A lower bound from overlapping impurity models for a nine-site piece of the triangular lattice in the Hubbard model

The sites, with one orbital each, lie on a triangular grid:

       1
 2   3   4   5
   6       7   8   9

The 12 nearest-neighbour bonds are 2–3–4–5, 7–8–9, 1–3, 1–4, 2–6, 3–6, 4–7, 5–7 and 5–8. The Hamiltonian is H = −t Σ hᵢⱼ + U Σ nᵢ↑nᵢ↓, where hᵢⱼ = Σσ (c†ᵢσ cⱼσ + h.c.) hops along a bond. Here t = 1 and U = 2, so energies are in units of t.

We bound E₀, the lowest energy of this finite lattice model with seven electrons, by writing H as small impurity models plus free electrons.

Bounds are rounded outwards (lower ones down, upper ones up). Gaps and their percentages come from the printed numbers.

The one-electron levels are −3, −2.170, −1, −0.311, 1 (three times), 1.481 and 2, so seven free electrons leave an open shell, with one in the orbital at −0.311. The best determinant found gives −10.106 and a Lanczos vector of spin 1/2 over 10,584 determinants gives E₀ ≤ −10.502. The difference, 0.396, serves as the correlation energy.

Let P be the spin-summed density matrix of free electrons at a temperature τ. For τ = 0.3, the best of seven tried for single sites, the chemical potential is −0.27 and the occupations, each rounded from its full value, are over 1.99 (×2), 1.84, 1.07, 0.03 (×3), 0.01 and under 0.01. In P, site i is tied to just one other orbital, its bath fᵢ ∝ Σ Pᵢⱼcⱼ over j ≠ i. Since 2n↑n↓ = (n − 1)² + (n − 1), we take from H, for each site, the two-orbital piece (nᵢ − 1)² − vΣσ(c†ᵢσfᵢσ + h.c.) + a(nᵢ − 1) + b(Σσ f†ᵢσfᵢσ − 1), with fᵢ normalized. What remains has no interaction, and the lowest energies of all the parts add up to a lower bound, although the fᵢ overlap. A piece's lowest energy is taken over all electron numbers. Below, fᵢ is row i of 100P, rounded and without its smallest entries, for the first of the equivalent sites; v, a and b are tuned; and the slack is the piece's mean in the symmetry-averaged trial state less its bound.

sites | fᵢ ∝ | v | a | b | energy ≥ | slack
1 | 60c₄ + 51c₃ − 19c₈ − 12c₂ − 12c₆ − 6c₅ − 6c₇ | 0.41 | 0.84 | 0.27 | −0.5180 | 0.074
2, 6 | 73c₆ + 50c₃ − 12c₁ − 11c₄ + 6c₈ + 5c₉ − 4c₅ − 4c₇ | 0.54 | 0.87 | 0.28 | −0.7513 | 0.036
3 | 51c₁ + 50c₂ + 50c₆ + 40c₄ − 10c₈ − 4c₅ − 4c₇ | 0.95 | 0.66 | −0.06 | −1.5432 | 0.048
4 | 60c₁ + 40c₃ + 40c₅ + 40c₇ − 20c₉ − 11c₂ − 11c₆ | 0.72 | 0.74 | 0.18 | −1.0768 | 0.044
5, 7 | 63c₇ + 44c₈ + 40c₄ − 6c₁ − 4c₂ − 4c₃ − 4c₆ | 0.47 | 1.08 | 0.28 | −0.6802 | 0.055
8 | 65c₉ + 44c₅ + 44c₇ − 19c₁ − 10c₃ + 6c₂ + 6c₆ | 0.58 | 0.63 | 0.2 | −0.7952 | 0.073
9 | 65c₈ − 20c₄ + 5c₂ + 5c₆ | 0.31 | 0.75 | 0.19 | −0.3502 | 0.109

The 9 pieces add up to at least −7.1464. H's one-body matrix less theirs has eigenvalues e = −2.7227, −1.6115, −0.9236, −0.9164, −0.9120, −0.9064, −0.9062, −0.5522 and 0.0310, and the remainder is Σ e(n − 1) over those orbitals, plus (U/2)(7 − 9) = −2. With 7 electrons Σ e(n − 1) is at least −2.012, so E₀ ≥ −2 − 2.012 − 7.1464 = −11.1584. The 9 pieces' slacks add up to 0.530, which is 81% of the 0.6564 between this and the upper bound.

With P unrounded, τ sets how far the baths reach. A piece can also be a bond with its baths (orthogonalized to it and each other), any one-body terms and tuned shares of U. Each bound is found and verified in about 0.2 s for sites and 0.8 s for bonds, and gaps are shares of the correlation energy.

τ | neighbours' share of Σ Pᵢⱼ², i ≠ j | E₀ ≥ from 9 sites | gap | E₀ ≥ from 12 bonds | gap
0.1 | 94% | −11.157 | 165% | −10.766 | 67%
0.2 | 94% | −11.133 | 159% | −10.762 | 66%
0.3 | 95% | −11.123 | 157% | −10.753 | 63%
0.5 | 97% | −11.205 | 178% | −10.742 | 61%
0.7 | 99% | −11.331 | 209% | −10.751 | 63%
1 | 99% | −11.411 | 230% | −10.777 | 69%
2 | 99.9% | −11.514 | 256% | −10.810 | 78%

At τ = 0.5, the 16 connected triples with their baths (up to six orbitals, 24 s) give E₀ ≥ −10.577, a gap of 19%. Without baths, the bounds and gaps are −12.652 (543%) for sites, −11.759 (317%) for bonds, −11.257 (191%) for triples and −11.065 (142%) for connected sets of four. At best, −10.577 ≤ E₀ ≤ −10.502. At other U, the best of those temperatures give:

U | best determinant | E₀ ≤ | τ | E₀ ≥ from sites | gap | τ | E₀ ≥ from bonds | gap
0.5 | −12.0009 | −12.0279 | 0.3 | −12.2271 | 738% | 0.1 | −12.0749 | 174%
1 | −11.358 | −11.464 | 0.3 | −11.823 | 339% | 0.2 | −11.575 | 105%
4 | −7.896 | −9.116 | 0.5 | −10.323 | 99% | 0.7 | −9.573 | 37%
8 | −5.574 | −7.627 | 0.7 | −9.604 | 96% | 2 | −8.340 | 35%